Is the CCSD density matrix that of any state? H₂PCN with C–N at 1.7 Å, (6e, 6o)

The model geometry is Cs, with these bond lengths in Å: C–N 1.16; C–P 1.79; each P–H 1.38. Angles: N–C–P 180°, H1–P–C 97°, H1–P–H2 97°. From there C–N is set to 1.7 Å, the pieces moving rigidly. H is the Coulomb Hamiltonian of 6 electrons in the 6 natural orbitals of a ¹A′ CASSCF/cc-pVDZ solution, with 12 inner orbitals (10 a′, 2 a″) kept full. This finite model is defined by its integrals in double precision, and its lower bounds say nothing about the continuum.

Orbitals (Cs labels; main atomic weights):
1 (a′): σ(C–N); N 2p 50%, C 2p 28%
2 (a′): π(C–N); N 2p 57%, C 2p 41%
3 (a″): π(C–N); N 2p 53%, C 2p 45%
4 (a″): π*(C–N); C 2p 52%, N 2p 46%
5 (a′): π*(C–N); C 2p 54%, N 2p 42%
6 (a′): σ*(C–N); N 2p 47%, C 2s 23%

The determinant Φ with occupations |222000⟩ lies at −433.8781 hartree. E is H's lowest singlet eigenvalue, in millihartree (mEh) from there, and −E will be called the correlation energy. Which positivity conditions do the CCSD moments break, and does that take the CCSD energy below E?

Energy bounds are rounded outwards (lower ones down, upper ones up), and the Hartree–Fock, MP2, CCSD and CCSD(T) energies towards E. The bounds' gaps, and the percentages that follow, come from the printed numbers.

⟨H⟩ is linear in the one- and two-electron density matrices (the moments), so its minimum under conditions that every state obeys is a lower bound, here certified in interval arithmetic. The minimizing moments are called the optimum. With annihilators a, occupations n = a†a and their total N, ⟨B†B⟩ ≥ 0 for any linear combination B of monomials aa (D), a†a† (Q) or a†a (G). For aaa (T1) or a†aa (T2), the three-electron terms cancel in ⟨B†B + BB†⟩ ≥ 0. The moments are spin-invariant, and obey the sum rules ⟨X(N − 6)⟩ = ⟨XS_z⟩ = 0 for X = 1 or a†a.

Full CI (95 ¹A′ functions) gives a state Ψ with the leading weights |222000⟩ 0.728, |220200⟩ 0.069, |202020⟩ 0.060, |211110⟩ 0.052, |112011⟩ 0.021, |121101⟩ 0.021. Ψ proves E ≤ −250.86 and is numerically exact, so a lower bound's gap to that is its own slack. MP2, CCSD (iterated from the CISD amplitudes) and CCSD(T) are floating-point values for the same H, on the restricted Hartree–Fock solution that Φ relaxes to. Its HOMO–LUMO gap is 0.46 hartree. In mEh from Φ, it lies at −21.05, MP2 at −152.60, CCSD at −241.82 and CCSD(T) at −267.10.

The CCSD moments are symmetrized matrix elements between its left (Λ) and right states. They obey the sum rules and give its energy, but since the two states differ, squares need not be positive. Like the optima, they are uncertified. In this selection, n with no arrow counts both spins, and S is an orbital's spin.
rounded mean of | Ψ | CCSD | DQG+T1+T2 | DQG
n₁ | 1.904 | 1.916 | 1.901 | 1.898
n₂ | 1.748 | 1.807 | 1.742 | 1.750
n₃ | 1.731 | 1.769 | 1.727 | 1.730
n₄ | 0.269 | 0.230 | 0.273 | 0.270
n₅ | 0.251 | 0.193 | 0.257 | 0.250
n₆ | 0.097 | 0.085 | 0.100 | 0.103
a†₄↑a†₄↓a₃↓a₃↑ | −0.271 | −0.251 | −0.269 | −0.277
a†₅↑a†₅↓a₂↓a₂↑ | −0.257 | −0.226 | −0.256 | −0.259
a†₆↑a†₆↓a₁↓a₁↑ | −0.131 | −0.121 | −0.133 | −0.146
S₂·S₃ | −0.041 | −0.053 | −0.045 | −0.045
S₁·S₂ | −0.018 | −0.019 | −0.020 | −0.019

An eigenvalue is the least value of a condition's mean square over B with coefficients of norm 1. For the CCSD moments:
condition | eigenvalue | its operator B
D | −0.015 | 0.86 a₅↓a₅↑ − 0.43 a₄↓a₄↑ + 0.22 a₂↓a₂↑ − 0.11 a₃↓a₃↑ + …
Q | −0.014 | 0.86 a†₂↑a†₂↓ − 0.43 a†₃↑a†₃↓ + 0.22 a†₅↑a†₅↓ − 0.11 a†₄↑a†₄↓ + …
G | −0.025 | 0.52 a†₂↑a₅↑ + 0.52 a†₂↓a₅↓ − 0.42 a†₃↑a₄↑ − 0.42 a†₃↓a₄↓ + 0.11 n₆↑ + …
T1 | −0.011 | 0.56 a₄↑a₃↓a₂↑ + 0.54 a₅↑a₃↓a₃↑ − 0.43 a₄↓a₃↑a₂↑ − 0.29 a₅↑a₂↓a₂↑ − 0.22 a₄↓a₄↑a₂↑ + …
T2 | −0.035 | 0.48 n₅↑a₂↑ + 0.32 n₅↓a₂↑ + 0.26 a†₂↓a₅↓a₂↑ − 0.25 a†₃↓a₄↓a₂↑ − 0.23 a†₃↑a₄↑a₂↑ + …

CCSD violates D, for example on orbitals 2 [π(C–N)] and 5 [π*(C–N)]. Take B₁ = a₂↓a₂↑ and B₂ = a₅↓a₅↑.
rounded mean of | Ψ | CCSD
B₁†B₁ = n₂↑n₂↓ | 0.833 | 0.854
B₂†B₂ = n₅↑n₅↓ | 0.085 | 0.047
B₁†B₂ = a†₂↑a†₂↓a₅↓a₅↑ | −0.257 | −0.226
In the last column the cross term's size exceeds the Cauchy–Schwarz limit √(0.854×0.047) = 0.200. For B = B₁ + 3B₂, ⟨B†B⟩ = 0.854 + 9×0.047 − 6×0.226 = −0.079, against 0.056 in Ψ.

CCSD violates Q, for example on orbitals 2 [π(C–N)] and 5 [π*(C–N)]. Take B₁ = a†₅↑a†₅↓ and B₂ = a†₂↑a†₂↓.
rounded mean of | Ψ | CCSD
B₁†B₁ = (1−n₅↑)(1−n₅↓) = 1 − n₅↑ − n₅↓ + n₅↑n₅↓ | 0.834 | 0.855
B₂†B₂ = (1−n₂↑)(1−n₂↓) = 1 − n₂↑ − n₂↓ + n₂↑n₂↓ | 0.085 | 0.048
B₁†B₂ = a₅↓a₅↑a†₂↑a†₂↓ = a†₂↑a†₂↓a₅↓a₅↑ | −0.257 | −0.226
In the last column the cross term's size exceeds the Cauchy–Schwarz limit √(0.855×0.048) = 0.203. For B = B₁ + 3B₂, ⟨B†B⟩ = 0.855 + 9×0.048 − 6×0.226 = −0.069, against 0.057 in Ψ.

CCSD violates G, for example on orbitals 2, 3 [π(C–N)] and 4, 5 [π*(C–N)]. Take B₁ = a†₅↓a₃↓ and B₂ = a†₂↑a₄↑.
rounded mean of | Ψ | CCSD
B₁†B₁ = n₃↓(1−n₅↓) = n₃↓ − n₃↓n₅↓ | 0.774 | 0.803
B₂†B₂ = (1−n₂↑)n₄↑ = n₄↑ − n₂↑n₄↑ | 0.035 | 0.014
B₁†B₂ = a†₃↓a₅↓a†₂↑a₄↑ = a†₂↑a†₃↓a₅↓a₄↑ | −0.113 | −0.122
In the last column the cross term's size exceeds the Cauchy–Schwarz limit √(0.803×0.014) = 0.106. For B = B₁ + 6B₂, ⟨B†B⟩ = 0.803 + 36×0.014 − 12×0.122 = −0.157, against 0.678 in Ψ.

CCSD violates T1, for example on orbitals 2, 3 [π(C–N)] and 4, 5 [π*(C–N)]. Take B₁ = a₃↓a₃↑a₂↑, B₂ = a₄↓a₄↑a₂↑, B₃ = a₅↑a₃↓a₃↑ and B₄ = a₄↑a₃↓a₂↑, with {B₂†, B₃} = 0 (braces are anticommutators).
rounded mean of | Ψ | CCSD
{B₁†, B₁} = n₂↑n₃↑n₃↓ + (1−n₂↑)(1−n₃↑)(1−n₃↓) = 1 − n₂↑ − n₃↑ − n₃↓ + n₂↑n₃↑ + n₂↑n₃↓ + n₃↑n₃↓ | 0.7693 | 0.7730
{B₂†, B₂} = n₂↑n₄↑n₄↓ + (1−n₂↑)(1−n₄↑)(1−n₄↓) | 0.1482 | 0.1342
{B₃†, B₃} = n₃↑n₃↓n₅↑ + (1−n₃↑)(1−n₃↓)(1−n₅↑) | 0.1483 | 0.1339
{B₄†, B₄} = n₂↑n₃↓n₄↑ + (1−n₂↑)(1−n₃↓)(1−n₄↑) | 0.0385 | 0.0451
{B₁†, B₂} = [n₂↑ + (1−n₂↑)]a†₃↑a†₃↓a₄↓a₄↑ = a†₃↑a†₃↓a₄↓a₄↑ | −0.2711 | −0.2514
{B₁†, B₃} = [n₃↑n₃↓ − (1−n₃↑)(1−n₃↓)]a†₂↑a₅↑ = −(1 − n₃↑ − n₃↓)a†₂↑a₅↑ | 0.0031 | 0.0515
{B₁†, B₄} = −[n₂↑n₃↓ − (1−n₂↑)(1−n₃↓)]a†₃↑a₄↑ = (1 − n₂↑ − n₃↓)a†₃↑a₄↑ | −0.0025 | 0.0380
{B₂†, B₄} = −[n₂↑n₄↑ − (1−n₂↑)(1−n₄↑)]a†₄↓a₃↓ = (1 − n₂↑ − n₄↑)a†₄↓a₃↓ | −0.0013 | −0.0044
{B₃†, B₄} = [n₃↓ + (1−n₃↓)]a†₃↑a†₅↑a₄↑a₂↑ = a†₃↑a†₅↑a₄↑a₂↑ | −0.0715 | −0.0742
For B = B₁ + 2B₂ − 3B₃ − 5B₄, the last column gives ⟨B†B + BB†⟩ = 0.7730 + 4×0.1342 + 9×0.1339 + 25×0.0451 − 4×0.2514 − 6×0.0515 − 10×0.0380 + 20×0.0044 − 30×0.0742 = −0.1902, against 0.4623 in Ψ.

CCSD violates T2, for example on orbitals 1 [σ(C–N)], 2, 3 [π(C–N)] and 6 [σ*(C–N)]. Take B₁ = a†₂↓a₂↑a₁↑, B₂ = a†₃↓a₃↑a₁↑ and B₃ = a†₆↓a₆↑a₁↑.
rounded mean of | Ψ | CCSD
{B₁†, B₁} = n₁↑n₂↑(1−n₂↓) + (1−n₁↑)(1−n₂↑)n₂↓ = n₂↓ + n₁↑n₂↑ − n₁↑n₂↓ − n₂↑n₂↓ | 0.0288 | 0.0365
{B₂†, B₂} = n₁↑n₃↑(1−n₃↓) + (1−n₁↑)(1−n₃↑)n₃↓ | 0.0285 | 0.0338
{B₃†, B₃} = n₁↑n₆↑(1−n₆↓) + (1−n₁↑)(1−n₆↑)n₆↓ | 0.0177 | 0.0161
{B₁†, B₂} = [n₁↑ + (1−n₁↑)]a†₂↑a†₃↓a₃↑a₂↓ = a†₂↑a†₃↓a₃↑a₂↓ | −0.0271 | −0.0350
{B₁†, B₃} = [n₁↑ + (1−n₁↑)]a†₂↑a†₆↓a₆↑a₂↓ = a†₂↑a†₆↓a₆↑a₂↓ | 0.0033 | 0.0045
{B₂†, B₃} = [n₁↑ + (1−n₁↑)]a†₃↑a†₆↓a₆↑a₃↓ = a†₃↑a†₆↓a₆↑a₃↓ | 0.0030 | 0.0037
For B = 2B₁ + 2B₂ − B₃, the last column gives ⟨B†B + BB†⟩ = 4×0.0365 + 4×0.0338 + 0.0161 − 8×0.0350 − 4×0.0045 − 4×0.0037 = −0.0155, against 0.0049 in Ψ.

The lower bounds L are:
conditions | L | gap over −E | seconds
DQ | −1504.01 | 500% | 0.05
DQG | −266.97 | 6.4% | 0.07
DQG+T1 | −261.41 | 4.2% | 0.1
DQG+T1+T2 | −255.01 | 1.7% | 0.6
Each comes with an identity ⟨H⟩ − L = a sum of squares, which holds for any moments that obey the sum rules. Split by condition, the certificates found give, in mEh:
certificate | moments | D | Q | G | T1 | T2 | rounding | ⟨H⟩ − L
DQ | Ψ | 616.48 | 636.66 | – | – | – | 0.01 | 1253.15
DQ | CCSD | 621.76 | 640.43 | – | – | – | 0.00 | 1262.19
DQG | Ψ | 2.01 | 2.82 | 11.26 | – | – | 0.02 | 16.11
DQG | CCSD | 0.72 | 1.95 | 22.48 | – | – | 0.00 | 25.15
DQG+T1 | Ψ | 1.62 | 0.50 | 6.54 | 1.87 | – | 0.02 | 10.55
DQG+T1 | CCSD | −1.65 | −0.38 | 19.49 | 2.12 | – | 0.01 | 19.59
DQG+T1+T2 | Ψ | 0.00 | 0.05 | 1.75 | 0.00 | 2.34 | 0.01 | 4.15
DQG+T1+T2 | CCSD | 0.00 | −0.02 | 12.01 | 0.00 | 1.20 | 0.00 | 13.19

CCSD is at least 9.04 mEh above E (about 3.6% of −E), although no state has its moments. DQG already shows that CCSD(T) is below E, and DQG+T1+T2 puts it at least 12.09 mEh below (about 4.8% of −E). MP2 is at least 98.26 mEh above E (about 39% of −E).